O(6) quantum rotors on the chain

Each site of the infinite chain has a unit vector n with 6 components, whose squared angular momentum L² has levels l(l + 4). A site has 2 neighbours.
H = ½ Σ L_i² − 40 Σ_⟨ij⟩ n_i·n_j.
Bound the ground-state energy per site, e.

Bounds are rounded outwards (lower ones down, upper ones up). Gaps come from the printed bounds.

Write the coupling as −40n·γn, where the matrix γ has 1/2 on bonds. Then −1 ≤ γ ≤ 1, and dropping L² gives e ≥ −40. Next give each bond the share |γ_ij| of its ends' kinetic energy. Its ground state is rotation invariant, and there it is |γ_ij| times the pendulum L² − 80 cos θ, with cos θ = n_i·n_j, which is tridiagonal on the zonal harmonics C_l, since cos θ C_l = ((l + 4)C_(l+1) + l C_(l−1))/(2l + 4). Its off-diagonal entries are negative, so putting any positive numbers in place of the C_l bounds it by the least ratio of a row's value to its C_l. Successive ratios C_l/C_(l−1) = 0.655, 0.556, 0.474, 0.407, 0.354, 0.323, 0.387, 1, 1, … give at least −52.44. The shares add up to ½ per site, so e ≥ −26.220.

Completing a square gives L_i² ≥ div F_i − F_i² for any tangent field F_i. For a matrix B = b(γ), let F_i be the part of (Bn)_i tangent to the sphere, and s = n_i·(Bn)_i. Then L_i² ≥ 5(B_ii − s) + s² − (Bn)_i², and s² − 5s ≥ −25/4. What is left of H is a quadratic form in unit vectors, which its extreme eigenvalue bounds, so
e ≥ (5/2) tr b − 25/8 − ½ max(b² + 80γ),
with the trace taken per site and the maximum over −1 ≤ γ ≤ 1. Closed walks give tr γ² = 2/2² = 1/2, tr γ⁴ = 6/2⁴ and tr γ⁶ = 20/2⁶, while tr γ = tr γ³ = tr γ⁵ = 0.
b = 7.05 − 5.67γ has tr b = 7.05 and b² + 80γ = 49.7025 + 0.053γ + 32.1489γ² ≤ 81.905, so e ≥ −26.453.
b = 8.67 − 5.67γ − 2.03γ² has tr b = 7.655 and b² + 80γ = 75.1689 − 18.3178γ − 3.0513γ² + 23.0202γ³ + 4.1209γ⁴ ≤ 80.946, so e ≥ −24.461.
b = 8.97 − 4.46γ − 2.27γ² − 1.51γ³ has tr b = 7.835 and b² + 80γ = 80.4609 − 0.0124γ − 20.8322γ² − 6.841γ³ + 18.6221γ⁴ + 6.8554γ⁵ + 2.2801γ⁶ ≤ 80.533, so e ≥ −23.804.
The spherical model's b = √(80 − 80γ) has tr b ≥ 8.0522 by Gauss quadrature, so e ≥ −22.995, which is the spin-wave energy less 25/8, but for rounding and the error of that quadrature.

From above, independent rotors with |ψ|² = exp(κ cos θ) have ⟨cos θ⟩ = m(κ) = I₃(κ)/I₂(κ) and energy (5/8)κm − 40m². At κ = 16, m = 0.85155 and e ≤ −20.489. Let h = 80γn. The Jastrow state |ψ|² = exp(½β Σ n·h) has, by parts, the energy ((5/8)β − ½)⟨n·h⟩. Take β = 0.2. Its bonds are independent, so ⟨n·h⟩ = 80m(8) ≥ 57.65, and e ≤ −21.618.

The table collects the lower bounds, by the degree of b. Gaps to −21.618 are relative to the best trial state's zero-point energy, −21.618 + 40 = 18.382.
method | e ≥ | gap | seconds
single bonds | −26.220 | 25% | –
degree 1 | −26.453 | 26% | 0.01
degree 2 | −24.461 | 15% | 0.008
degree 3 | −23.804 | 12% | 0.01
degree 5 | −23.342 | 9.4% | 0.03
degree 8 | −23.144 | 8.3% | 0.1
square root | −22.995 | 7.5% | 0.09
So −22.995 ≤ e ≤ −21.618. Second-order perturbation theory gives −(1600)/30 ≈ −53.333, below the proved floor. Spin waves give −40 + 5/2 × 8.053 ≈ −19.87, above a trial state.

With the coupling scaled, and the better lower bound's gap relative to the size of the upper bound:
factor | e ≥ (bonds) | e ≥ (square root) | e ≤ | state | gap
1/8 | −1.350 | −0.908 | −0.775 | Jastrow | 17%
1/4 | −4.08 | −3.05 | −2.68 | Jastrow | 14%
1/2 | −10.83 | −8.89 | −8.12 | Jastrow | 9.5%
2 | −59.69 | −54.66 | −52.37 | Jastrow | 4.4%
4 | −130.50 | −122.87 | −119.28 | Jastrow | 3.0%
16 | −579.00 | −562.61 | −554.59 | Jastrow | 1.4%